Uncertainty principles compared for an octic potential in two dimensions

(a) A particle in two dimensions has H = −∇² + V with V = r⁸/4 (ħ²/2m = 1). E₀ is its lowest energy. Find which inequalities for the kinetic energy T bound E₀, and how well.
(b) E₀ is its lowest energy with angular momentum ℓ = 1. The rest is as in (a).
(c) E₀ is its lowest energy with angular momentum ℓ = 2. The rest is as in (a).

Bounds are rounded outwards (lower ones down, upper ones up). Gaps and percentages come from the rounded numbers as printed.

(a) The ground state has no node, so work among radial states. Here ∇²ψ = ψ″ + ψ′/r, with weight r.

The radial field r^q has divergence (q + 1)r^(q − 1), so Cauchy–Schwarz gives 4T⟨r^(2q)⟩ ≥ (q + 1)²⟨r^(q − 1)⟩². The power means ⟨r^k⟩^(1/k) grow with k.

Hardy, q = −1. T ≥ 0, so H ≥ U = r⁸/4, and
  U = r⁸/4 ≥ 0
gives E₀ ≥ 0.

Coulomb, q = 0. With s = 1/⟨1/r⟩, T ≥ 1/(4s²), while ⟨r⁸⟩ ≥ s⁸. So ⟨H⟩ ≥ F = s⁸/4 + 1/(4s²), and
  s²(F − 2/5) = s¹⁰/4 − 2s²/5 + 1/4 = (s² − 4/5)²(s⁶/4 + 2s⁴/5 + 12s²/25 + 4636/18625) + (196/745)(s² − 411/700)² ≥ 0
gives E₀ ≥ 2/5 = 0.4.

Heisenberg, q = 1. With s = √⟨r²⟩, T ≥ 1/s², while ⟨r⁸⟩ ≥ s⁸. So ⟨H⟩ ≥ F = s⁸/4 + 1/s², and
  s²(F − 5/4) = s¹⁰/4 − 5s²/4 + 1 = (s² − 1)²(s⁶/4 + s⁴/2 + 3s²/4 + 1) ≥ 0
gives E₀ ≥ 5/4 = 1.25.

Upper bound. The mean energy of any trial state is at least E₀. The state ψ = e^(−ar²/2) has ⟨rⁿ⁺²⟩/⟨rⁿ⟩ = (n + 2)/(2a), and kinetic energy a. So ⟨H⟩ = a + 6/a⁴, which has a minimum near a = 1.89, and a = 2 gives E₀ ≤ 2 + 3/8 = 19/8 < 2.38.

A more flexible state does better. Take ψ = (1 + 3r²/2)φ with φ = e^(−3r²/2), so that ψ′/φ = −9r³/2. Averaging over the normalized φ², ⟨rⁿ⁺²⟩/⟨rⁿ⟩ = (n + 2)/6, so ⟨r²⟩ = 1/3, ⟨r⁴⟩ = 2/9, ⟨r⁶⟩ = 2/9, ⟨r⁸⟩ = 8/27, ⟨r¹⁰⟩ = 40/81 and ⟨r¹²⟩ = 80/81. Then
  norm = ⟨9r⁴/4 + 3r² + 1⟩ = 1/2 + 1 + 1 = 5/2
  kinetic = ⟨81r⁶/4⟩ = 9/2
  potential = ⟨9r¹²/16 + 3r¹⁰/4 + r⁸/4⟩ = 5/9 + 10/27 + 2/27 = 1
and E₀ ≤ (9/2 + 1)/(5/2) = 11/5 = 2.2.

So 1.25 ≤ E₀ ≤ 2.20, a gap of 44% of the zero-point energy. Numerically (uncertified) E₀ ≈ 2.144. On the same scale the lower bounds 0.00, 0.40 and 1.25 miss it by 100%, 81% and 42%, and the upper bounds 2.38 and 2.20 by 11% and 2.6%.

(b) Writing ψ = re^(iθ)f(r) makes f a radial function in 4 dimensions, with ∇²f = f″ + 3f′/r and weight r³.

The radial field r^q has divergence (q + 3)r^(q − 1), so Cauchy–Schwarz gives 4T⟨r^(2q)⟩ ≥ (q + 3)²⟨r^(q − 1)⟩².

Hardy, q = −1. T ≥ ⟨1/r²⟩, so H ≥ U = r⁸/4 + 1/r², and
  r²(U − 5/4) = r¹⁰/4 − 5r²/4 + 1 = (r² − 1)²(r⁶/4 + r⁴/2 + 3r²/4 + 1) ≥ 0
gives E₀ ≥ 5/4 = 1.25.

Coulomb, q = 0. With s = 1/⟨1/r⟩, T ≥ 9/(4s²), while ⟨r⁸⟩ ≥ s⁸. So ⟨H⟩ ≥ F = s⁸/4 + 9/(4s²), and
  s²(F − 75/32) = s¹⁰/4 − 75s²/32 + 9/4 = s²(s² − 5/4)²(s⁴/4 + 5s²/8 + 75/64) + (125/64)(s² − 171/160)² + 1251/65536 ≥ 0
gives E₀ ≥ 75/32 > 2.34.

Heisenberg, q = 1. With s = √⟨r²⟩, T ≥ 4/s², while ⟨r⁸⟩ ≥ s⁸. So ⟨H⟩ ≥ F = s⁸/4 + 4/s², and
  s²(F − 15/4) = s¹⁰/4 − 15s²/4 + 4 = (s² − 4/3)²(s⁶/4 + 2s⁴/3 + 4s²/3 + 419/192) + (325/1728)(s² − 4/5)² ≥ 0
gives E₀ ≥ 15/4 = 3.75.

Upper bound. The state f = e^(−ar²/2) has ⟨rⁿ⁺²⟩/⟨rⁿ⟩ = (n + 4)/(2a), and kinetic energy 2a. So ⟨H⟩ = 2a + 30/a⁴, which has a minimum near a = 2.27, and a = 5/2 gives E₀ ≤ 5 + 96/125 = 721/125 < 5.77.

A more flexible state does better. Take f = (1 + r²)φ with φ = e^(−3r²/2), so that f′/φ = −3r³ − r. Averaging over the normalized φ², ⟨rⁿ⁺²⟩/⟨rⁿ⟩ = (n + 4)/6, so ⟨r²⟩ = 2/3, ⟨r⁴⟩ = 2/3, ⟨r⁶⟩ = 8/9, ⟨r⁸⟩ = 40/27, ⟨r¹⁰⟩ = 80/27 and ⟨r¹²⟩ = 560/81. Then
  norm = ⟨r⁴ + 2r² + 1⟩ = 2/3 + 4/3 + 1 = 3
  kinetic = ⟨9r⁶ + 6r⁴ + r²⟩ = 8 + 4 + 2/3 = 38/3
  potential = ⟨r¹²/4 + r¹⁰/2 + r⁸/4⟩ = 140/81 + 40/27 + 10/27 = 290/81
and E₀ ≤ (38/3 + 290/81)/3 = 1316/243 < 5.42.

So 3.75 ≤ E₀ ≤ 5.42, a gap of 32% of the height above the bottom of the well. Numerically (uncertified) E₀ ≈ 5.285. On the same scale the lower bounds 1.25, 2.34 and 3.75 miss it by 76%, 56% and 29%, and the upper bounds 5.77 and 5.42 by 9.2% and 2.6%.

(c) Writing ψ = r²e^(2iθ)f(r) makes f a radial function in 6 dimensions, with ∇²f = f″ + 5f′/r and weight r⁵.

The radial field r^q has divergence (q + 5)r^(q − 1), so Cauchy–Schwarz gives 4T⟨r^(2q)⟩ ≥ (q + 5)²⟨r^(q − 1)⟩².

Hardy, q = −1. T ≥ 4⟨1/r²⟩, so H ≥ U = r⁸/4 + 4/r², and
  r²(U − 15/4) = r¹⁰/4 − 15r²/4 + 4 = (r² − 4/3)²(r⁶/4 + 2r⁴/3 + 4r²/3 + 419/192) + (325/1728)(r² − 4/5)² ≥ 0
gives E₀ ≥ 15/4 = 3.75.

Coulomb, q = 0. With s = 1/⟨1/r⟩, T ≥ 25/(4s²), while ⟨r⁸⟩ ≥ s⁸. So ⟨H⟩ ≥ F = s⁸/4 + 25/(4s²), and
  s²(F − 43/8) = s¹⁰/4 − 43s²/8 + 25/4 = s²(s² − 3/2)²(s⁴/4 + 3s²/4 + 27/16) + (27/8)(s² − 587/432)² + 1031/55296 ≥ 0
gives E₀ ≥ 43/8 > 5.37.

Heisenberg, q = 1. With s = √⟨r²⟩, T ≥ 9/s², while ⟨r⁸⟩ ≥ s⁸. So ⟨H⟩ ≥ F = s⁸/4 + 9/s², and
  s²(F − 43/6) = s¹⁰/4 − 43s²/6 + 9 = s²(s² − 3/2)²(s⁴/4 + 3s²/4 + 27/16) + (27/8)(s² − 13/8)² + s²/192 + 45/512 ≥ 0
gives E₀ ≥ 43/6 > 7.16.

Upper bound. The state f = e^(−ar²/2) has ⟨rⁿ⁺²⟩/⟨rⁿ⟩ = (n + 6)/(2a), and kinetic energy 3a. So ⟨H⟩ = 3a + 90/a⁴, which has a minimum near a = 2.61, and a = 5/2 gives E₀ ≤ 15/2 + 288/125 = 2451/250 < 9.81.

A more flexible state does better. Take f = (1 + 2r²)φ with φ = e^(−7r²/4), so that f′/φ = r/2 − 7r³. Averaging over the normalized φ², ⟨rⁿ⁺²⟩/⟨rⁿ⟩ = (n + 6)/7, so ⟨r²⟩ = 6/7, ⟨r⁴⟩ = 48/49, ⟨r⁶⟩ = 480/343, ⟨r⁸⟩ = 5760/2401, ⟨r¹⁰⟩ = 11520/2401 and ⟨r¹²⟩ = 184320/16807. Then
  norm = ⟨4r⁴ + 4r² + 1⟩ = 192/49 + 24/7 + 1 = 409/49
  kinetic = ⟨49r⁶ − 7r⁴ + r²/4⟩ = 480/7 − 48/7 + 3/14 = 867/14
  potential = ⟨r¹² + r¹⁰ + r⁸/4⟩ = 184320/16807 + 11520/2401 + 1440/2401 = 275040/16807
and E₀ ≤ (867/14 + 275040/16807)/(409/49) < 9.38.

So 7.16 ≤ E₀ ≤ 9.38, a gap of 24% of the height above the bottom of the well. Numerically (uncertified) E₀ ≈ 9.242. On the same scale the lower bounds 3.75, 5.37 and 7.16 miss it by 59%, 42% and 23%, and the upper bounds 9.81 and 9.38 by 6.1% and 1.5%.